Hydrogen in a spherical cavity with a harmonic potential: Temple and Lehmann bounds

In atomic units, H = −½∇² − 1/r + 2r² acts in the 3D continuum region r < 1, with ψ = 0 at r = 1. Enclose E, the second level with ℓ = 0. Levels are counted within that sector.

Bounds, including intermediate ones, are rounded outwards (lower ones down, upper ones up). Gaps and percentages come from the printed numbers.

If E < ρ ≤ E₃, the third level, then (H − E)(H − ρ) ≥ 0. That gives Temple's E ≥ ⟨H⟩ − variance/(ρ − ⟨H⟩) whenever ⟨H⟩ < ρ. The term 2r² is at least 0. Removing the wall at r = 1 lowers every level, to the Coulomb level n = 3, so E₃ ≥ −1²/(2·3²) ≥ −0.05556. A share 0.11 of the kinetic energy holds −1/r above its level n = 1, −0.5/0.11. The other 0.89 sees the empty cavity, whose third level exceeds 44.41, so E₃ ≥ 0.89·44.41 − 0.5/0.11 ≥ 34.97. The tangent 1/r ≤ (3/32)/r² + 8/3 turns the empty cavity's Bessel order 1/2 into 1/4. That function's third positive zero exceeds 9.042, so E₃ ≥ 9.042²/2 − 8/3 ≥ 38.21. Rounding down, take ρ = 38.

Put r = x and write the radial function as f(x). On 0 < x < 1,
  Hf = [−x f″ − 2f′ − (2 − 4x³)f]/(2x).
The measure is x² dx, and f needs f(1) = 0. The first four basis functions are
  f₁ = 1 − x,  Hf₁ = 1 + 2x² − 2x³
  f₂ = x − x²,  Hf₂ = −1/x + 2 + x + 2x³ − 2x⁴
  f₃ = x² − x³,  Hf₃ = −3 + 5x + x² + 2x⁴ − 2x⁵
  f₄ = x³ − x⁴,  Hf₄ = −6x + 9x² + x³ + 2x⁵ − 2x⁶
i, j | ⟨fᵢ, fⱼ⟩ | ⟨fᵢ, Hfⱼ⟩ | ⟨Hfᵢ, Hfⱼ⟩
1, 1 | 1/30 | 43/420 | 152/315
1, 2 | 1/60 | 13/210 | 701/1260
2, 2 | 1/105 | 73/1260 | 6953/6930
1, 3 | 1/105 | 13/315 | 7867/13860
2, 3 | 1/168 | 29/630 | 14153/13860
3, 3 | 1/252 | 227/5544 | 110101/90090
1, 4 | 1/168 | 37/1260 | 7817/13860
2, 4 | 1/252 | 1003/27720 | 61913/60060
3, 4 | 1/360 | 241/6930 | 477887/360360
4, 4 | 1/495 | 11279/360360 | 272449/180180

The 2×2 secular equation 21ε² − 446ε + 1111 = 0 has roots 2.8822 and 18.356 (rounded up), so E ≤ 18.356. Lehmann's vector, which maximizes the Temple bound, is near
  f = 7f₁ − 15f₂ = 7 − 22x + 15x²,
  Hf = 15/x − 23 − 15x + 14x² − 44x³ + 30x⁴,
with ⟨H⟩ = 1061/58 ≈ 18.293 and variance 145.31. Subtracting 145.31/19.707 ≈ 7.374 gives E ≥ 10.91.
The 3×3 secular equation 198ε³ − 13551ε² + 207312ε − 488422 = 0 has roots 2.8728, 18.084 and 47.483 (rounded up), so E ≤ 18.084. Lehmann's vector is near
  f = 4f₁ − 10f₂ + 3f₃ = 4 − 14x + 13x² − 3x³,
  Hf = 10/x − 25 + 5x + 11x² − 28x³ + 26x⁴ − 6x⁵,
with ⟨H⟩ = 29839/1650 ≈ 18.08 and variance 124.8. Subtracting 124.8/19.92 ≈ 6.27 gives E ≥ 11.81.
The 4×4 secular equation ε⁴ − 162.65734ε³ + 7410.6107ε² − 97448.610ε + 222501.00 ≈ 0 has roots 2.8715, 17.243, 47.072 and 95.473 (rounded up), so E ≤ 17.243. Lehmann's vector is near
  f = 7f₁ + f₂ − 50f₃ + 36f₄ = 7 − 6x − 51x² + 86x³ − 36x⁴,
  Hf = −1/x + 159 − 465x + 288x² + 24x³ − 102x⁴ + 172x⁵ − 72x⁶,
with ⟨H⟩ = 683454/39533 ≈ 17.2882 and variance 2.744. Subtracting 2.744/20.71 ≈ 0.1325 gives E ≥ 17.155.

More polynomials close the gap, which is given relative to Δ = E₃ − E ≈ 24.3:
functions | Ritz upper | Temple with Ritz's vector | Lehmann lower | gap/Δ | seconds
2 | 18.4 | 10.9 | 10.9 | 0.31 | 0.003
3 | 18.1 | 11.8 | 11.8 | 0.26 | 0.003
4 | 17.243 | 16.942 | 17.158 | 0.0035 | 0.005
5 | 17.230 | 17.092 | 17.180 | 0.0021 | 0.007
7 | 17.22319 | 17.22255 | 17.22296 | 9.5e-6 | 0.009
9 | 17.22317467 | 17.22317375 | 17.22317437 | 1.2e-8 | 0.01

The lower bound that each floor gives, with four functions (the last is min Hψ/ψ for a polynomial with two nodes):
floor | ρ | Lehmann
free atom | −0.05556 | no bound
shared kinetic energy | 34.97 | 17.1359
inverse-square tangent | 38.21 | 17.1603
local energy | 41.5 | 17.1790
At ρ = 38, raising the lower bound from 17.158 to 17.22317437 closes 77% of the 4-function gap.

Local-energy bounds on the lowest level at four values of ℓ:
ℓ | lower | upper
0 | 2.871 | 2.872
1 | 8.943 | 8.944
2 | 15.828 | 15.829
3 | 23.858 | 23.859
So E lies above the lowest levels of ℓ = 0, 1 and 2, and below every level of ℓ = 3.